The vorticity at which a superconducting disc nucleates in a non-uniform field

The linearized Ginzburg–Landau operator H = (−i∇ − A)² − 16r² acts on the continuum disc r < 1, with ∂ψ/∂r = −2ψ at r = 1. The field is B = 8 − 16r², plus a line of 0.25 flux quanta at the centre, where ψ vanishes, so A_φ = 0.25/r + 4r − 4r³. Which angular factor e^(imφ) has the lowest level E, and what is E?

Bounds are rounded outwards (lower ones down, upper ones up). Gaps come from the printed numbers.

The enclosed flux is Φ = 0.25 + 4r² − 4r⁴ quanta, and sector m has the potential (m − Φ)²/r² − 16r². Since 0.25 ≤ Φ ≤ 1.25, any m < 0 or m > 2 has a higher potential everywhere than the nearer of those two, and can't be lowest. Put x = r² and write the radial function as r^|m − 0.25| f(x). For f > 0 obeying the boundary conditions, a sector's lowest level lies within the range of Hf/f (Barta). When its numerator and denominator are expanded in x^j(1 − x)^(n − j), with n the larger degree, Hf/f is a weighted mean of the ratios of their coefficients. Numerical solutions suggest separating the sectors at −2.6.

m = 1: Hf = −4x f″ − 7f′ − (6 − 6x + 32x² − 16x³)f, with f′(1) = −(11/8)f(1).
  f = 14 − x − 3x² − 4x³ + 2x⁴, f′ = −1 − 6x − 12x² + 8x³,
  Hf/f = (−77 + 156x − 256x² + 110x³ + 44x⁴ + 92x⁵ − 128x⁶ + 32x⁷)/(14 − x − 3x² − 4x³ + 2x⁴).
The ratios are −77/14 ≈ −5.50, −383/97 ≈ −3.95, −937/285 ≈ −3.29, −1525/456 ≈ −3.34, −1651/426 ≈ −3.88, −953/231 ≈ −4.13, −255/67 ≈ −3.81, −27/8 ≈ −3.38, all below −2.6.

m = 0: Hf = −4x f″ − 5f′ + (2 − 2x − 32x² + 16x³)f, with f′(1) = −(9/8)f(1).
  f = 8 + 5x + 3x² − 12x³ + 4x⁴, f′ = 5 + 6x − 36x² + 16x³,
  Hf/f = (−9 − 60x + 208x² − 334x³ + 16x⁴ + 424x⁵ − 320x⁶ + 64x⁷)/(8 + 5x + 3x² − 12x³ + 4x⁴).
The ratios are −9/8 ≈ −1.13, −123/61 ≈ −2.02, −341/201 ≈ −1.70, −509/358 ≈ −1.42, −755/366 ≈ −2.06, −541/213 ≈ −2.54, −143/65 ≈ −2.20, −11/8 ≈ −1.38, all above −2.6.

m = 2: Hf = −4x f″ − 11f′ − (14 − 14x + 32x² − 16x³)f, with f′(1) = −(15/8)f(1).
  f = 29 − 31x + 18x² − 12x³ + 4x⁴, f′ = −31 + 36x − 36x² + 16x³,
  Hf/f = (−65 + 300x − 930x² + 1508x³ − 1296x⁴ + 728x⁵ − 320x⁶ + 64x⁷)/(29 − 31x + 18x² − 12x³ + 4x⁴).
The ratios are −65/29 ≈ −2.24, −155/172 ≈ −0.90, −495/441 ≈ −1.12, −917/628 ≈ −1.46, −839/531 ≈ −1.58, −277/264 ≈ −1.05, −25/71 ≈ −0.35, −11/8 ≈ −1.38, all above −2.6.

So the ground state has m = 1. Polynomials fitted to flatten Hf/f about the numerical energies, checked exactly, for it and for m = 0, which lies about 1.92 higher:
degree | E ≥ | E ≤ | m = 0 level ≥ | ≤ | E's gap/splitting | seconds
3 | −4.6 | −3.0 | −3.0 | −0.7 | 0.83 | 0.009
4 | −3.87 | −3.72 | −2.02 | −1.72 | 0.078 | 0.01
6 | −3.7991 | −3.7928 | −1.882 | −1.866 | 0.0033 | 0.02
8 | −3.795875 | −3.795863 | −1.87432 | −1.87394 | 6.3e-6 | 0.03

The candidate sectors' lowest levels are about −1.874 (m = 0), −3.796 (m = 1) and −1.183 (m = 2).

The lowest sector as B is scaled, with the flux line fixed:
factor | m | lower | upper
0.3 | 0 | −3.7446 | −3.7445
0.55 | 1 | −3.5725 | −3.5724
0.85 | 1 | −3.7825 | −3.7824
1 | 1 | −3.7959 | −3.7958
1.1 | 1 | −3.7708 | −3.7707
So E is lower at factor 0.85 than at 0.55, although the field is stronger.